Raising a lower bound with dressed operators: 6 electrons in 5 orbitals of carbonyl sulfide with its O–C bond stretched to 1.50 Å

Carbonyl sulfide (COS, SMILES O=C=S), with its O–C bond stretched from 1.15 to 1.50 Å. It lies along z. Bond lengths in Å: C–S 1.54. We keep 6 electrons in 5 localized RHF/6-31G orbitals, and freeze the other 24. Filled in the mean field: 1 = σ(O–C), 2 = πx(C–S), 3 = πy(C–S). Empty: 4 = πx*(C–S), 5 = πy*(C–S).

Let a_p and b_p remove an up and a down electron from orbital p, and E_pq = a_p†a_q + b_p†b_q. Then H = Σ h_pq E_pq + ½ Σ (pq|rs) (E_pq E_rs − δ_qr E_ps) is defined by these rounded integrals, with h_pq = h_qp and (pq|rs) = (qp|rs) = (rs|pq). Any others are set to zero. That can drop small repulsion integrals. With that and the rounding, this H is only a model of the active space. Energies are in millihartree.
h11 = −2711, h22 = −2250, h33 = −2250, h44 = −2153, h55 = −2153, h24 = −151, h35 = −151
(11|11) = 691, (11|22) = 288, (11|33) = 288, (11|44) = 455, (11|55) = 455, (22|22) = 424, (22|33) = 386, (22|44) = 374, (22|55) = 350, (33|33) = 424, (33|44) = 350, (33|55) = 374, (44|44) = 471, (44|55) = 433, (55|55) = 471
(12|12) = 9, (13|13) = 9, (14|14) = 33, (15|15) = 33, (23|23) = 19, (24|24) = 97, (25|25) = 10, (34|34) = 10, (35|35) = 97, (45|45) = 19
(11|24) = 118, (11|35) = 118, (22|24) = −30, (22|35) = −21, (33|24) = −21, (33|35) = −30, (44|24) = 79, (44|35) = 68, (55|24) = 68, (55|35) = 79
(12|14) = 16, (13|15) = 16, (23|25) = −5, (23|34) = −5, (23|45) = 12, (24|35) = 78, (25|34) = 10, (25|45) = 6, (34|45) = 6

E₀ is the lowest energy of this finite-basis H for 6 electrons with total spin 0. ⟨H⟩ is linear in the moments γ_pq = ⟨E_pq⟩ and Γ(pq|rs) = ⟨E_pq E_rs⟩ − δ_qr γ_ps, the spin-free one- and two-electron reduced density matrices (RDMs). As H is real, we can take the state to be real, with γ_pq = γ_qp and Γ(pq|rs) = Γ(rs|pq) = Γ(qp|sr). Minimizing ⟨H⟩ over all values of the moments that meet a chosen set of necessary conditions is a semidefinite program, and gives a lower bound (the variational 2-RDM method, or bootstrap).

Our operators are the excitations E_pq, the triplet excitations M_pq = √6 b_p†a_q, the singlet pairs S_pq = b_q a_p + b_p a_q, the triplet pairs T_pq = √6 a_q a_p, the hole pairs S† and T†, and c_p = √2 a_p and c†. The square roots only clear fractions. Averaging a state over all directions of its spin leaves γ and Γ unchanged, so we always do so, for trial states too. Then γ and Γ determine the averages of our operators' products, through ⟨a_p†a_q⟩ = γ_pq/2, ⟨a_p†b_r†b_s a_q⟩ = [2Γ(pq|rs) + Γ(ps|rq)]/6 and ⟨a_p†a_r†a_s a_q⟩ = [Γ(pq|rs) − Γ(ps|rq)]/6, and the same with a and b exchanged.

The N-representability conditions that we impose are:
- Sum rules, two for the number of electrons and one for the total spin: Σ γ_pp = 6, Σ_r Γ(pq|rr) = 5γ_pq and Σ_r Γ(pr|rq) = −γ_pq.
- The square O†O has ⟨O†O⟩ ≥ 0 for every real combination O of the operators in a chosen basis, so that their moment matrix ⟨A†B⟩ is positive semidefinite. It has a block for each type of operator, and the constant 1 counts as type E. Complete blocks give the P (S, T), Q (S†, T†) and G (E, M) conditions.

For a cubic operator O, the three-body terms cancel in the anticommutator {O†, O} = O†O + OO†, which we take as its square. So ⟨{O†, O}⟩ ≥ 0 is one more condition on the same moments (Erdahl). Cubic operators in the basis get blocks of their own, with entries ⟨{A†, B}⟩. The blocks Ec and Ma hold the products E_pq c_r (spin 1/2) and M_pq a_r (spin 3/2), and if complete they give the T2 condition. Sc and Ta hold S_pq c_r (spin 1/2) and T_pq a_r (spin 3/2), and give T1. Not all are independent, as S_pq c_r + S_qr c_p + S_rp c_q = 0.

This H is small enough to diagonalize, so we do that first. To make a trial state, we take the main kets of the exact lowest state, and optimize and round their amplitudes. This trial state, which we don't normalize, gives an upper bound. In its kets, pq creates the singlet pair a_p†b_q† + a_q†b_p†, and pp creates a_p†b_p†.
ψ = 1000|11 22 33⟩ − 117|11 22 55⟩ − 117|11 33 44⟩ − 67|11 24 35⟩ + 31|11 22 35⟩ + 31|11 24 33⟩ + 26|11 24 55⟩ + 26|11 35 44⟩ − 23|22 33 44⟩ − 23|22 33 55⟩ + 19|11 23 45⟩ − 13|11 22 44⟩ − 13|11 33 55⟩ + 9|11 44 55⟩ − 4|22 35 44⟩ + 4|22 44 55⟩ − 4|24 33 55⟩ + 4|33 44 55⟩
Its energy is U ≈ −9156.233, and its correlation energy, counted from its first ket, is 47. The orbitals hold 2.00, 1.94, 1.94, 0.06 and 0.06 electrons. By the gap we mean U minus the lower bound, and by a gain or loss a rise or fall of the lower bound. We also use E₀ to judge our progress and decide when to stop.

We start with every linear and quadratic operator in the basis. The bound is then −9157.691.

The solver's cost grows with the size of the moment matrix, so here we add dressed operators: fixed combinations of up to 7 terms, each of which takes only one row. To find candidates, we take the matrix that each cubic block would have if it were complete, as 1 − θ times its value at the minimizer plus θ times its value in ψ. We search it for small submatrices with a negative eigenvalue, and round the lowest eigenvectors of the most promising. There are three ways to use each: imposing only its own square, adding it to the basis as one operator, so that it can mix with the others in its block, and adding each of its terms separately. Each way includes the one before. At each step we try each candidate as one operator, and keep the one that gains most. Afterwards we compare the three ways for the winner and a random sample of the others. Choices are made before rounding, and ties or very near ties are broken arbitrarily. Gains, losses and computed bounds follow from the rounded gaps, so a very small gain or loss shows as zero. Moments, matrix entries, weights and other diagnostics are each rounded from unrounded values, so they can disagree in the last digits, or show as zero when small. Numbers are computed in floating point unless they are called proved. Proved bounds are rounded outwards, and the windows between them come from the printed numbers, as do percentages. By the minimizer we mean the optimal moments, taken near their analytic centre if they aren't unique.

The dual solution is a certificate: it writes ⟨H⟩ as the bound plus nonnegative terms, such as weighted squares. A term's slack is its value in ψ, so the slacks add up to the gap and show where the bound, or ψ, falls short. In a tight certificate, an operator's square can therefore have a large weight only if the operator nearly annihilates ψ. A certificate's split into squares isn't unique, so squares that we quote in different places can come from different splits.

Step 1. The gap is 1.458. We try 12 candidates, and show 6.
The minimizer has Γ(44|44) = 0.035 (0.030 in ψ) and Γ(23|54) = −0.056 (−0.049 in ψ; coefficient 24 in ⟨H⟩, counting every term with this moment). For A = M43a4 and B = M42a5,
⟨{A†, A}⟩ = 3γ44 − Γ(33|44) − 2Γ(34|43) − 3Γ(44|44) = 0.0961
⟨{A†, B}⟩ = Γ(23|54) − Γ(24|53) = −0.1349, ⟨{B†, B}⟩ = 3γ44 − 2Γ(22|44) + Γ(22|55) − Γ(24|42) − Γ(25|52) − 2Γ(44|55) − Γ(45|54) = 0.1824
So O = A + 0.7B has ⟨{O†, O}⟩ = −0.0034, against 0.0026 in ψ.
θ | O | ⟨{O†, O}⟩ | in ψ | gain from its square | as one operator | as separate terms
0 | E43c5 − 0.7 E45c3 − 0.3 E23c3 + 0.3 E52c5 + 0.1 E55c2 | −0.0075 | 0.0075 | 0.040 | 0.040 | 0.052
0 | M21a5 − 0.9 M31a4 + 0.2 M12a5 + 0.2 M21a3 − 0.2 M31a2 − 0.1 M41a3 + 0.07 M51a2 | −0.012 | 0.010 | 0.092 | 0.092 | 0.166
0.7 | M54a5 − 0.8 M23a5 + 0.5 M32a5 − 0.2 M32a3 − 0.03 M34a5 − 0.01 M52a3 | −0.0086 | 0.00060 | 0.123 | 0.123 | 0.160
0 | M52a5 + 0.7 M53a4 | −0.0033 | 0.0026 | 0.032 | 0.032 | 0.062
0 | M43a4 + 0.7 M42a5 | −0.0034 | 0.0026 | 0.032 | 0.032 | 0.062
0.7 | S45c1 + 0.2 S25c1 + 0.2 S34c1 + 0.1 S23c1 | −0.0063 | 0.00062 | 0.001 | 0.001 | 0.001
We keep M54a5 − 0.8 M23a5 + 0.5 M32a5 − 0.2 M32a3 − 0.03 M34a5 − 0.01 M52a3. Since M23a5 puts an electron into the nearly full πx(C–S), and its adjoint puts an electron into the nearly full πy(C–S), both nearly annihilate ψ, and its square averages to only 0.0021 there.

Step 2. The gap is 1.335. We try 14 candidates, and show 6.
The minimizer has Γ(34|43) = −0.055 (−0.049 in ψ; coefficient 10 in ⟨H⟩) and Γ(44|55) = 0.036 (0.029 in ψ). For A = E43c5, B = E23c3, C = E23c5 and D = E43c3,
⟨{A†, A}⟩ = 2γ44 + Γ(33|55) + 2Γ(34|43) − Γ(44|55) = 0.0054
⟨{A†, B}⟩ = −Γ(23|54) − Γ(24|53) = −0.0211, ⟨{B†, B}⟩ = γ22 − Γ(22|33) + Γ(33|33) = 0.060
⟨{A†, C}⟩ = 2γ24 + 2Γ(23|34) − Γ(24|55) = 0.001, ⟨{B†, C}⟩ = −Γ(22|35) − Γ(23|52) + Γ(33|35) = 0.000, ⟨{C†, C}⟩ = 2γ22 − Γ(22|55) + 2Γ(23|32) + Γ(33|55) = 0.06
⟨{A†, D}⟩ = Γ(33|35) − Γ(34|45) − Γ(35|44) = 0.059, ⟨{B†, D}⟩ = γ24 − Γ(24|33) = −0.06, ⟨{C†, D}⟩ = −Γ(24|35) − Γ(25|34) = 0.23, ⟨{D†, D}⟩ = γ44 + Γ(33|33) − Γ(33|44) = 1.89
So O = A + 0.3B + 0.1C − 0.03D has ⟨{O†, O}⟩ = −0.0032, against 0.0042 in ψ.
θ | O | ⟨{O†, O}⟩ | in ψ | gain from its square | as one operator | as separate terms
0 | E43c5 + 0.3 E23c3 + 0.1 E23c5 − 0.03 E43c3 | −0.0032 | 0.0042 | 0.021 | 0.021 | 0.022
0.7 | M43a5 + 0.8 M52a5 + 0.7 M53a4 | −0.0074 | 0.00037 | 0.007 | 0.007 | 0.033
0 | M32a3 − 0.6 M53a4 − 0.5 M23a5 | −0.0064 | 0.0034 | 0.028 | 0.028 | 0.055
0 | S22c4 − 0.5 S35c4 + 0.4 S34c5 − 0.3 S35c2 + 0.3 S55c2 − 0.1 S11c4 − 0.03 S55c4 | −0.013 | 0.0065 | 0.029 | 0.029 | 0.037
0 | S44c2 − 0.1 S35c4 + 0.03 S11c2 | −0.0058 | 0.0012 | 0.012 | 0.012 | 0.013
0 | S34c2 − 0.9 S24c3 + 0.7 S22c5 + 0.02 S22c3 | −0.010 | 0.012 | 0.035 | 0.035 | 0.044
We keep S34c2 − 0.9 S24c3 + 0.7 S22c5 + 0.02 S22c3. Since S22c5 takes an electron from the nearly empty πy*(C–S), and its adjoint puts an electron into the nearly full πx(C–S), both nearly annihilate ψ, and its square averages to only 0.22 there.

Step 3. The gap is 1.300. We try 14 candidates, and show 4.
Slack in each block or other part of the certificate, leaving out any that rounds to zero: E 0.91, M 0.02, S 0.01, S† 0.18, T† 0.08, Ma 0.02, Sc 0.08.
Terms with most slack, taking at most one from each block: the square of E24 + 0.95 E35 − 0.7 E33 + 2.66 + … with weight 123 has 0.89.
The minimizer has Γ(25|52) = −0.054 (−0.049 in ψ; coefficient 10 in ⟨H⟩). For A = M22a4 and B = M54a5,
⟨{A†, A}⟩ = 3γ22 − 3Γ(22|22) − Γ(22|44) − 2Γ(24|42) = 0.0050
⟨{A†, B}⟩ = Γ(22|55) + 2Γ(25|52) = −0.0218, ⟨{B†, B}⟩ = 3γ55 − Γ(44|55) − 2Γ(45|54) − 3Γ(55|55) = 0.055
So O = A + 0.4B has ⟨{O†, O}⟩ = −0.0036, against 0.0022 in ψ.
θ | O | ⟨{O†, O}⟩ | in ψ | gain from its square | as one operator | as separate terms
0 | E52c4 − 0.3 E54c2 + 0.1 E42c5 + 0.1 E45c2 − 0.1 E54c4 − 0.04 E52c2 | −0.0047 | 0.0041 | 0.014 | 0.014 | 0.017
0 | M22a4 + 0.4 M54a5 | −0.0036 | 0.0022 | 0.013 | 0.032 | 0.032
0.7 | S44c2 − 0.15 S35c4 + 0.02 S11c2 | −0.0043 | 0.00064 | 0.009 | 0.009 | 0.010
0 | S24c3 − 0.8 S33c5 − 0.6 S22c5 + 0.2 S11c5 − 0.02 S22c3 | −0.0059 | 0.0054 | 0.022 | 0.038 | 0.053
We keep S24c3 − 0.8 S33c5 − 0.6 S22c5 + 0.2 S11c5 − 0.02 S22c3.

Step 4. The gap is 1.262. We try 12 candidates, and show 6.
The minimizer has γ44 = 0.0594 (0.0562 in ψ). For A = S44c2, B = S22c4, C = S34c5 and D = S11c2,
⟨{A†, A}⟩ = 8 − 4γ22 − 8γ44 + 4Γ(22|44) + 4Γ(44|44) = 0.0043
⟨{A†, B}⟩ = 4γ24 − 4Γ(22|24) − 4Γ(24|44) = −0.0021, ⟨{B†, B}⟩ = 8 − 8γ22 − 4γ44 + 4Γ(22|22) + 4Γ(22|44) = 0.0015
⟨{A†, C}⟩ = 2Γ(25|43) = −0.0032, ⟨{B†, C}⟩ = −2Γ(23|25) = −0.0034, ⟨{C†, C}⟩ = 4 − 2γ33 − 2γ44 − 2γ55 + 2Γ(33|44) + Γ(33|55) + 2Γ(34|43) + Γ(44|55) = 0.009
⟨{A†, D}⟩ = 4Γ(14|14) = −0.199, ⟨{B†, D}⟩ = −4Γ(12|14) = 0.00, ⟨{C†, D}⟩ = 0, ⟨{D†, D}⟩ = 8 − 8γ11 − 4γ22 + 4Γ(11|11) + 4Γ(11|22) = 7.77
So O = A + 0.7B + 0.4C + 0.03D has ⟨{O†, O}⟩ = −0.0059, against 0.0045 in ψ.
θ | O | ⟨{O†, O}⟩ | in ψ | gain from its square | as one operator | as separate terms
0 | M53a5 + 0.7 M22a3 + 0.3 M33a5 − 0.2 M43a4 + 0.02 M42a3 | −0.010 | 0.0017 | 0.014 | 0.014 | 0.020
0.7 | M53a5 + 0.3 M22a3 + 0.01 M42a3 | −0.0047 | 0.00038 | 0.007 | 0.007 | 0.011
0 | M53a5 + 0.2 M43a4 | −0.0024 | 0.00041 | 0.004 | 0.004 | 0.008
0 | S22c4 + 0.8 S44c2 + 0.5 S34c5 − 0.2 S35c2 − 0.1 S11c4 + 0.02 S11c2 − 0.02 S55c4 | −0.011 | 0.0033 | 0.015 | 0.015 | 0.018
0 | S44c2 + 0.7 S22c4 + 0.4 S34c5 + 0.03 S11c2 | −0.0059 | 0.0045 | 0.004 | 0.004 | 0.005
0.7 | S44c2 + 0.5 S22c4 − 0.17 S35c4 − 0.08 S33c4 − 0.06 S11c4 + 0.02 S11c2 − 0.01 S55c4 | −0.0059 | 0.00088 | 0.005 | 0.005 | 0.009
We keep S22c4 + 0.8 S44c2 + 0.5 S34c5 − 0.2 S35c2 − 0.1 S11c4 + 0.02 S11c2 − 0.02 S55c4. To see why S44c2 and S11c2 go together, note that S44c2|22 33 44⟩ = S11c2|11 22 33⟩. These kets have amplitudes −23 and 1000 in ψ, so they cancel in S44c2 + 0.023 S11c2. Its square averages to 0.0028 in ψ, against 0.0069 for S44c2 alone.

Step 5. The gap is 1.247. We try 11 candidates, and show 6.
The minimizer has γ55 = 0.061 (0.056 in ψ) and γ44 = 0.0594 (0.0562 in ψ). For A = S45c1, B = S25c1, C = S34c1 and D = S23c1,
⟨{A†, A}⟩ = 4 − 2γ11 − 2γ44 − 2γ55 + Γ(11|44) + Γ(11|55) + 2Γ(44|55) + 2Γ(45|54) = 0.0535
⟨{A†, B}⟩ = −2γ24 + Γ(11|24) + 2Γ(24|55) + 2Γ(25|54) = −0.0296, ⟨{B†, B}⟩ = 4 − 2γ11 − 2γ22 − 2γ55 + Γ(11|22) + Γ(11|55) + 2Γ(22|55) + 2Γ(25|52) = 0.066
⟨{A†, C}⟩ = −2γ35 + Γ(11|35) + 2Γ(34|45) + 2Γ(35|44) = −0.0283, ⟨{B†, C}⟩ = 2Γ(23|54) + 2Γ(24|53) = 0.042, ⟨{C†, C}⟩ = 4 − 2γ11 − 2γ33 − 2γ44 + Γ(11|33) + Γ(11|44) + 2Γ(33|44) + 2Γ(34|43) = 0.063
⟨{A†, D}⟩ = 2Γ(24|35) + 2Γ(25|34) = −0.439, ⟨{B†, D}⟩ = −2γ35 + Γ(11|35) + 2Γ(22|35) + 2Γ(23|52) = 0.097, ⟨{C†, D}⟩ = −2γ24 + Γ(11|24) + 2Γ(23|34) + 2Γ(24|33) = 0.089, ⟨{D†, D}⟩ = 4 − 2γ11 − 2γ22 − 2γ33 + Γ(11|22) + Γ(11|33) + 2Γ(22|33) + 2Γ(23|32) = 3.82
So O = A + 0.2B + 0.2C + 0.1D has ⟨{O†, O}⟩ = −0.0033, against 0.00062 in ψ.
θ | O | ⟨{O†, O}⟩ | in ψ | gain from its square | as one operator | as separate terms
0 | E52c4 − 0.6 E54c2 − 0.2 E32c2 − 0.1 E54c4 − 0.03 E52c2 + 0.01 E25c4 | −0.0026 | 0.0060 | 0.005 | 0.005 | 0.006
0 | M53a5 + 0.2 M43a4 | −0.0031 | 0.00041 | 0.007 | 0.007 | 0.010
0 | M53a5 + 0.3 M22a3 | −0.0050 | 0.00086 | 0.007 | 0.007 | 0.008
0 | M12a3 − 0.2 M12a5 + 0.1 M21a3 − 0.1 M31a2 + 0.06 M14a5 | −0.0033 | 0.0037 | 0.031 | 0.031 | 0.040
0 | S45c1 + 0.2 S25c1 + 0.2 S34c1 + 0.1 S23c1 | −0.0033 | 0.00062 | 0.002 | 0.002 | 0.002
0.7 | S45c1 + 0.2 S34c1 + 0.17 S25c1 + 0.1 S23c1 | −0.0034 | 0.00043 | 0.002 | 0.002 | 0.002
We keep M12a3 − 0.2 M12a5 + 0.1 M21a3 − 0.1 M31a2 + 0.06 M14a5. Note that (M12a3)†|11 24 35⟩ = (M14a5)†|11 22 33⟩. These kets have amplitudes −67 and 1000 in ψ, so they cancel in the adjoint of M12a3 + 0.067 M14a5. Its square averages to 0.015 in ψ, against 0.040 for M12a3 alone.

Step 6. The gap is 1.216. We try 13 candidates, and show 6.
The minimizer has γ55 = 0.061 (0.056 in ψ) and γ44 = 0.0592 (0.0562 in ψ). For A = S45c3, B = S44c2, C = S55c2 and D = S11c2,
⟨{A†, A}⟩ = 4 − 2γ33 − 2γ44 − 2γ55 + Γ(33|44) + Γ(33|55) + 2Γ(44|55) + 2Γ(45|54) = 0.0531
⟨{A†, B}⟩ = 2Γ(23|45) = −0.0107, ⟨{B†, B}⟩ = 8 − 4γ22 − 8γ44 + 4Γ(22|44) + 4Γ(44|44) = 0.0089
⟨{A†, C}⟩ = 2Γ(23|54) = −0.1129, ⟨{B†, C}⟩ = 4Γ(45|45) = 0.0222, ⟨{C†, C}⟩ = 8 − 4γ22 − 8γ55 + 4Γ(22|55) + 4Γ(55|55) = 0.238
⟨{A†, D}⟩ = 0, ⟨{B†, D}⟩ = 4Γ(14|14) = −0.20, ⟨{C†, D}⟩ = 4Γ(15|15) = −0.20, ⟨{D†, D}⟩ = 8 − 8γ11 − 4γ22 + 4Γ(11|11) + 4Γ(11|22) = 7.77
So O = A + 0.5B + 0.4C + 0.02D has ⟨{O†, O}⟩ = −0.0028, against 0.00036 in ψ.
θ | O | ⟨{O†, O}⟩ | in ψ | gain from its square | as one operator | as separate terms
0 | E34c2 + 0.4 E32c2 + 0.3 E54c4 + 0.25 E54c2 + 0.04 E34c4 − 0.04 E45c4 + 0.01 E43c2 | −0.00073 | 0.0018 | 0.002 | 0.002 | 0.002
0 | M53a5 + 0.8 M22a3 − 0.3 M43a4 + 0.1 M23a4 + 0.03 M42a3 | −0.0076 | 0.0011 | 0.011 | 0.011 | 0.014
0.7 | M53a5 + 0.8 M22a3 − 0.4 M43a4 + 0.1 M23a4 + 0.02 M42a3 | −0.0070 | 0.00025 | 0.006 | 0.006 | 0.014
0 | M22a3 − 0.8 M43a4 | −0.0021 | 0.00041 | 0.004 | 0.004 | 0.006
0 | S45c3 + S55c2 − 0.9 S35c4 + 0.8 S44c2 + 0.05 S11c2 | −0.010 | 0.0039 | 0.006 | 0.020 | 0.022
0 | S45c3 + 0.5 S44c2 + 0.4 S55c2 + 0.02 S11c2 | −0.0028 | 0.00036 | 0.002 | 0.012 | 0.015
We keep S45c3 + S55c2 − 0.9 S35c4 + 0.8 S44c2 + 0.05 S11c2.

Step 7. The gap is 1.196. We try 11 candidates, and show 6.
The minimizer has γ55 = 0.061 (0.056 in ψ). For A = S55c3, B = S44c3 and C = S11c3,
⟨{A†, A}⟩ = 8 − 4γ33 − 8γ55 + 4Γ(33|55) + 4Γ(55|55) = 0.0051
⟨{A†, B}⟩ = 4Γ(45|45) = 0.029, ⟨{B†, B}⟩ = 8 − 4γ33 − 8γ44 + 4Γ(33|44) + 4Γ(44|44) = 0.24
⟨{A†, C}⟩ = 4Γ(15|15) = −0.198, ⟨{B†, C}⟩ = 4Γ(14|14) = −0.20, ⟨{C†, C}⟩ = 8 − 8γ11 − 4γ33 + 4Γ(11|11) + 4Γ(11|33) = 7.75
So O = A − 0.1B + 0.02C has ⟨{O†, O}⟩ = −0.0023, against 0.00040 in ψ.
θ | O | ⟨{O†, O}⟩ | in ψ | gain from its square | as one operator | as separate terms
0 | E52c4 − 0.7 E34c2 + 0.4 E32c4 + 0.34 E32c2 + 0.1 E45c4 − 0.04 E52c2 | −0.00056 | 0.0046 | 0.000 | 0.000 | 0.000
0.7 | M44a5 + 0.9 M52a4 + 0.8 M42a5 + 0.74 M43a4 − 0.6 M23a4 − 0.03 M24a5 | −0.010 | 0.0006 | 0.003 | 0.003 | 0.030
0.7 | M43a4 + M52a4 + 0.9 M42a5 | −0.0063 | 0.00057 | 0.010 | 0.010 | 0.016
0 | M44a5 − 0.55 M23a4 − 0.01 M24a5 | −0.0022 | 0.0011 | 0.016 | 0.016 | 0.017
0 | M32a3 − 0.8 M43a5 − 0.6 M53a4 + 0.01 M52a3 | −0.0048 | 0.0014 | 0.010 | 0.010 | 0.019
0 | S55c3 − 0.1 S44c3 + 0.02 S11c3 | −0.0023 | 0.00040 | 0.007 | 0.007 | 0.014
We keep M44a5 − 0.55 M23a4 − 0.01 M24a5.

Step 8. The gap is 1.180. We try 13 candidates, and show 5.
The minimizer has Γ(33|44) = 0.089 (0.083 in ψ) and Γ(44|55) = 0.033 (0.029 in ψ). For A = M43a5, B = M32a3 and C = M53a4,
⟨{A†, A}⟩ = 3γ44 − 2Γ(33|44) + Γ(33|55) − Γ(34|43) − Γ(35|53) − 2Γ(44|55) − Γ(45|54) = 0.0015
⟨{A†, B}⟩ = Γ(23|45) + 2Γ(25|43) = −0.0088, ⟨{B†, B}⟩ = 3γ33 − Γ(22|33) − 2Γ(23|32) − 3Γ(33|33) = 0.057
⟨{A†, C}⟩ = −3Γ(45|45) = −0.0200, ⟨{B†, C}⟩ = Γ(23|54) + 2Γ(24|53) = 0.0996, ⟨{C†, C}⟩ = 3γ55 + Γ(33|44) − 2Γ(33|55) − Γ(34|43) − Γ(35|53) − 2Γ(44|55) − Γ(45|54) = 0.177
So O = A − 0.6B + 0.5C has ⟨{O†, O}⟩ = −0.0029, against 0.0012 in ψ.
θ | O | ⟨{O†, O}⟩ | in ψ | gain from its square | as one operator | as separate terms
0 | E34c2 − 0.4 E32c4 − 0.4 E52c4 + 0.04 E34c4 + 0.02 E43c2 + 0.02 E52c2 | −0.0013 | 0.0026 | 0.003 | 0.003 | 0.003
0.7 | M22a3 + 0.6 M33a5 + 0.5 M42a5 + 0.5 M52a4 + 0.5 M53a5 + 0.03 M42a3 | −0.0062 | 0.00044 | 0.020 | 0.026 | 0.037
0 | M43a5 − 0.6 M32a3 + 0.5 M53a4 | −0.0029 | 0.0012 | 0.004 | 0.004 | 0.010
0 | S44c1 − 0.7 S55c1 + 0.3 S24c1 − 0.2 S35c1 + 0.1 S22c1 − 0.07 S33c1 | −0.0075 | 0.0017 | 0.009 | 0.009 | 0.010
0.7 | S44c1 − 0.9 S55c1 + 0.3 S24c1 − 0.3 S35c1 + 0.1 S22c1 − 0.08 S33c1 | −0.0083 | 0.0013 | 0.008 | 0.008 | 0.010
We keep M22a3 + 0.6 M33a5 + 0.5 M42a5 + 0.5 M52a4 + 0.5 M53a5 + 0.03 M42a3.

Step 9. The gap is 1.154. We try 11 candidates, and show 5.
The minimizer has Γ(44|44) = 0.0330 (0.0300 in ψ). For A = M42a4 and B = M52a5,
⟨{A†, A}⟩ = 3γ44 − Γ(22|44) − 2Γ(24|42) − 3Γ(44|44) = 0.0040
⟨{A†, B}⟩ = −Γ(44|55) − 2Γ(45|54) = −0.0236, ⟨{B†, B}⟩ = 3γ55 − Γ(22|55) − 2Γ(25|52) − 3Γ(55|55) = 0.101
So O = A + 0.2B has ⟨{O†, O}⟩ = −0.0014, against 0.00041 in ψ.
θ | O | ⟨{O†, O}⟩ | in ψ | gain from its square | as one operator | as separate terms
0 | M42a4 − 0.7 M32a3 − 0.2 M52a5 + 0.1 M32a5 − 0.02 M52a3 | −0.0043 | 0.0017 | 0.003 | 0.004 | 0.009
0 | M21a4 − 0.7 M13a5 − 0.3 M31a5 − 0.3 M41a4 − 0.1 M41a2 | −0.0036 | 0.0019 | 0.015 | 0.015 | 0.019
0 | M42a4 + 0.2 M52a5 | −0.0014 | 0.00041 | 0.001 | 0.003 | 0.004
0 | S45c1 + 0.2 S25c1 + 0.2 S34c1 + 0.1 S23c1 | −0.0024 | 0.00062 | 0.001 | 0.001 | 0.002
0.7 | S45c1 + 0.2 S25c1 + 0.16 S34c1 + 0.1 S23c1 | −0.0025 | 0.00039 | 0.001 | 0.001 | 0.002
We keep M21a4 − 0.7 M13a5 − 0.3 M31a5 − 0.3 M41a4 − 0.1 M41a2. Note that M21a4|11 33 44⟩ = −M41a2|11 22 33⟩. These kets have amplitudes −117 and 1000 in ψ, so they cancel in M21a4 − 0.12 M41a2. Its square averages to 0.015 in ψ, against 0.091 for M21a4 alone.

Step 10. The gap is 1.139. We try 10 candidates, and show 4.
The minimizer has Γ(23|54) = −0.056 (−0.049 in ψ; coefficient 24 in ⟨H⟩) and Γ(44|44) = 0.0334 (0.0300 in ψ). For A = M42a4, B = M53a4 and C = M52a5,
⟨{A†, A}⟩ = 3γ44 − Γ(22|44) − 2Γ(24|42) − 3Γ(44|44) = 0.0046
⟨{A†, B}⟩ = −2Γ(23|54) − Γ(24|53) = 0.0334, ⟨{B†, B}⟩ = 3γ55 + Γ(33|44) − 2Γ(33|55) − Γ(34|43) − Γ(35|53) − 2Γ(44|55) − Γ(45|54) = 0.182
⟨{A†, C}⟩ = −Γ(44|55) − 2Γ(45|54) = −0.0232, ⟨{B†, C}⟩ = Γ(23|54) − Γ(24|53) = −0.1340, ⟨{C†, C}⟩ = 3γ55 − Γ(22|55) − 2Γ(25|52) − 3Γ(55|55) = 0.099
So O = A − 0.5B − 0.4C has ⟨{O†, O}⟩ = −0.0025, against 0.0012 in ψ.
θ | O | ⟨{O†, O}⟩ | in ψ | gain from its square | as one operator | as separate terms
0 | M42a4 − 0.2 M53a4 | −0.0014 | 0.00071 | 0.002 | 0.002 | 0.004
0 | M42a4 − 0.5 M53a4 − 0.4 M52a5 | −0.0025 | 0.0012 | 0.003 | 0.003 | 0.011
0 | M31a5 − 0.6 M12a4 − 0.3 M51a5 − 0.11 M51a3 − 0.04 M41a2 | −0.0026 | 0.0021 | 0.003 | 0.008 | 0.015
0.7 | S45c1 + 0.2 S25c1 + 0.17 S34c1 + 0.1 S23c1 | −0.0026 | 0.00043 | 0.007 | 0.007 | 0.008
We keep M31a5 − 0.6 M12a4 − 0.3 M51a5 − 0.11 M51a3 − 0.04 M41a2. Note that M31a5|11 22 55⟩ = −M51a3|11 22 33⟩. These kets have amplitudes −117 and 1000 in ψ, so they cancel in M31a5 − 0.12 M51a3. Its square averages to 0.015 in ψ, against 0.091 for M31a5 alone.

Step 11. The gap is 1.131. We try 11 candidates, and show 4.
The minimizer has Γ(44|44) = 0.034 (0.030 in ψ) and Γ(23|54) = −0.056 (−0.049 in ψ; coefficient 24 in ⟨H⟩). For A = M42a4 and B = M53a4,
⟨{A†, A}⟩ = 3γ44 − Γ(22|44) − 2Γ(24|42) − 3Γ(44|44) = 0.0052
⟨{A†, B}⟩ = −2Γ(23|54) − Γ(24|53) = 0.0336, ⟨{B†, B}⟩ = 3γ55 + Γ(33|44) − 2Γ(33|55) − Γ(34|43) − Γ(35|53) − 2Γ(44|55) − Γ(45|54) = 0.185
So O = A − 0.2B has ⟨{O†, O}⟩ = −0.00084, against 0.00071 in ψ.
θ | O | ⟨{O†, O}⟩ | in ψ | gain from its square | as one operator | as separate terms
0 | E34c2 + 0.4 E32c2 + 0.34 E54c2 + 0.3 E54c4 − 0.05 E45c4 + 0.03 E34c4 + 0.01 E43c2 | −0.00047 | 0.0019 | 0.000 | 0.000 | 0.001
0 | M42a4 − 0.2 M53a4 | −0.00084 | 0.00071 | 0.002 | 0.003 | 0.005
0 | M44a5 + 0.6 M52a4 − 0.5 M23a4 + 0.14 M42a5 − 0.03 M24a5 | −0.0022 | 0.0017 | 0.004 | 0.013 | 0.016
0 | S45c1 + 0.2 S25c1 + 0.2 S34c1 + 0.1 S23c1 | −0.0023 | 0.00062 | 0.006 | 0.006 | 0.007
We keep M44a5 + 0.6 M52a4 − 0.5 M23a4 + 0.14 M42a5 − 0.03 M24a5.

Step 12. The gap is 1.118. We try 12 candidates, and show 5.
The minimizer has γ44 = 0.060 (0.056 in ψ). For A = S44c2, B = S45c3 and C = S11c2,
⟨{A†, A}⟩ = 8 − 4γ22 − 8γ44 + 4Γ(22|44) + 4Γ(44|44) = 0.0060
⟨{A†, B}⟩ = 2Γ(23|45) = −0.0116, ⟨{B†, B}⟩ = 4 − 2γ33 − 2γ44 − 2γ55 + Γ(33|44) + Γ(33|55) + 2Γ(44|55) + 2Γ(45|54) = 0.052
⟨{A†, C}⟩ = 4Γ(14|14) = −0.189, ⟨{B†, C}⟩ = 0, ⟨{C†, C}⟩ = 8 − 8γ11 − 4γ22 + 4Γ(11|11) + 4Γ(11|22) = 7.76
So O = A + 0.2B + 0.02C has ⟨{O†, O}⟩ = −0.0010, against 0.00054 in ψ.
θ | O | ⟨{O†, O}⟩ | in ψ | gain from its square | as one operator | as separate terms
0 | M21a5 + 0.4 M12a5 + 0.3 M13a4 − 0.12 M41a5 + 0.1 M21a3 − 0.08 M41a3 | −0.0022 | 0.0023 | 0.009 | 0.010 | 0.018
0 | M21a5 + 0.4 M12a5 + 0.3 M13a4 + 0.2 M21a3 − 0.08 M41a3 | −0.0016 | 0.0028 | 0.004 | 0.009 | 0.018
0 | S44c2 + 0.2 S45c3 + 0.02 S11c2 | −0.0010 | 0.00054 | 0.001 | 0.007 | 0.010
0.7 | S44c2 + 0.2 S45c3 − 0.04 S35c2 + 0.024 S11c2 − 0.01 S11c4 − 0.007 S55c4 + 0.003 S33c2 | −0.0016 | 0.00027 | 0.002 | 0.010 | 0.016
0.7 | S44c2 + 0.24 S45c3 + 0.023 S11c2 − 0.004 S55c4 | −0.0013 | 0.00032 | 0.002 | 0.010 | 0.014
We keep S44c2 + 0.2 S45c3 − 0.04 S35c2 + 0.024 S11c2 − 0.01 S11c4 − 0.007 S55c4 + 0.003 S33c2.

Step 13. The gap is 1.108. We try 10 candidates, and show 4.
θ | O | ⟨{O†, O}⟩ | in ψ | gain from its square | as one operator | as separate terms
0 | E25c3 + 0.35 E45c5 − 0.2 E43c5 − 0.1 E44c4 − 0.08 E54c5 + 0.03 E25c5 + 0.01 E52c3 | −0.00028 | 0.0012 | 0.000 | 0.000 | 0.000
0 | M12a3 + 0.2 M13a4 − 0.2 M31a2 + 0.15 M21a3 + 0.1 M21a5 − 0.1 M51a4 + 0.06 M14a5 | −0.0015 | 0.0023 | 0.007 | 0.008 | 0.009
0.7 | M11a5 + M53a5 − 0.7 M33a5 + 0.4 M23a4 − 0.4 M44a5 + 0.3 M22a3 + 0.02 M42a3 | −0.0037 | 0.00016 | 0.002 | 0.003 | 0.036
0.7 | S45c1 + 0.17 S25c1 + 0.16 S34c1 + 0.1 S23c1 | −0.0017 | 0.00032 | 0.007 | 0.007 | 0.007
We keep M12a3 + 0.2 M13a4 − 0.2 M31a2 + 0.15 M21a3 + 0.1 M21a5 − 0.1 M51a4 + 0.06 M14a5.

Step 14. The gap is 1.100. We try 13 candidates, and show 5.
θ | O | ⟨{O†, O}⟩ | in ψ | gain from its square | as one operator | as separate terms
0 | M11a5 − M33a5 + 0.9 M53a5 + 0.3 M44a5 + 0.2 M22a3 − 0.02 M24a5 | −0.0051 | 0.00072 | 0.005 | 0.005 | 0.018
0 | M11a5 − 0.5 M33a5 − 0.1 M22a5 | −0.0014 | 0.00010 | 0.002 | 0.011 | 0.012
0.7 | M11a5 − 0.5 M33a5 + 0.2 M23a4 − 0.2 M44a5 | −0.0014 | 0.00001 | 0.002 | 0.012 | 0.013
0 | M11a5 − 0.9 M33a5 + 0.6 M53a5 + 0.3 M44a5 − 0.02 M24a5 | −0.0035 | 0.00019 | 0.005 | 0.007 | 0.015
0 | S55c3 − 0.6 S33c5 + 0.2 S45c2 + 0.1 S24c3 + 0.05 S11c5 + 0.02 S11c3 | −0.0025 | 0.0016 | 0.003 | 0.003 | 0.005
We keep M11a5 − 0.5 M33a5 + 0.2 M23a4 − 0.2 M44a5.

Step 15. The gap is 1.088. We try 10 candidates, and show 6.
θ | O | ⟨{O†, O}⟩ | in ψ | gain from its square | as one operator | as separate terms
0 | M42a4 + 0.4 M22a4 − 0.4 M32a3 − 0.3 M33a4 − 0.25 M32a5 − 0.02 M52a3 | −0.0015 | 0.0010 | 0.001 | 0.001 | 0.005
0 | M42a4 + 0.4 M22a4 − 0.3 M32a3 − 0.02 M52a3 | −0.0011 | 0.00008 | 0.001 | 0.001 | 0.004
0 | M21a4 − 0.9 M13a5 − 0.35 M41a4 − 0.34 M31a5 − 0.11 M41a2 | −0.00062 | 0.0022 | 0.003 | 0.005 | 0.005
0 | S55c3 + 0.5 S45c2 − 0.4 S24c5 + 0.4 S44c3 − 0.2 S33c5 + 0.03 S11c3 − 0.01 S44c5 | −0.0016 | 0.00076 | 0.004 | 0.004 | 0.011
0.7 | S55c3 + 0.8 S45c2 + 0.25 S44c3 − 0.18 S34c2 − 0.06 S22c5 + 0.03 S11c3 − 0.01 S44c5 | −0.0016 | 0.00032 | 0.006 | 0.006 | 0.011
0.7 | S55c3 + 0.9 S45c2 + 0.3 S44c3 − 0.1 S33c5 + 0.03 S11c3 − 0.006 S44c5 | −0.0017 | 0.00043 | 0.006 | 0.008 | 0.011
We keep S55c3 + 0.9 S45c2 + 0.3 S44c3 − 0.1 S33c5 + 0.03 S11c3 − 0.006 S44c5.

With 15 dressed operators, the bound is −9157.313 and the gap is 1.080. We stop here, because our limited search finds no candidate that gains much, though a wider one might. The operators' squares alone would leave a gap of 1.137, and their separate terms (54 operators) would leave 1.042.
For comparison, a greedy search with up to 15 plain operators, which also adds many operators at once and prunes them, picks these, with the gap after each: S11c5, S22c3, S22c5, S24c3, S33c5, S34c2 and S44c3 → 1.219. It takes two more steps, to a gap of 1.170 with 12 operators added in all, but we undo them because they gain less per operator than this search's threshold for a last step, about 1.5% of the gap. For the dressed operators the threshold was 0.5%, so the comparison isn't on equal terms.

Completing every cubic block would leave a gap of 0.073.

The sum-of-squares certificate for the conditions that we chose, rounded to rational numbers and verified in exact arithmetic, proves E₀ ≥ −9157.314. These are some of its main squares:
weight | operator | slack
153 | M33 + 0.98 M22 + 0.97 M55 + 0.96 M44 + … | 0.001
133 | S23† − 0.17 S25† − 0.15 S34† + 0.1 S45† | 0.02
125 | E35 + 0.93 E24 − 0.71 E22 + 2.56 + … | 0.88
71 | S22† − 0.35 S24† + 0.11 S44† − 0.07 S35† + … | 0.02
67 | S33† − 0.37 S35† + 0.11 S55† − 0.05 S24† + … | 0.02
19 | E54 − 0.94 E45 + 0.94 E32 − 0.91 E23 + … | 0.001
The sum M33 + M55 is √6 times the spin-lowering operator of πy(C–S) and πy*(C–S) together, whose spins largely cancel: its square averages to 0.0082 in ψ, against 0.079 for M33 alone.

With the trial state, we have proved −9157.314 ≤ E₀ ≤ −9156.232, a window of 1.082, or 2.3% of ψ's correlation energy. Our earlier diagonalization gave E₀ ≈ −9156.236, so the lower bound is off by 1.078 and the upper by 0.004.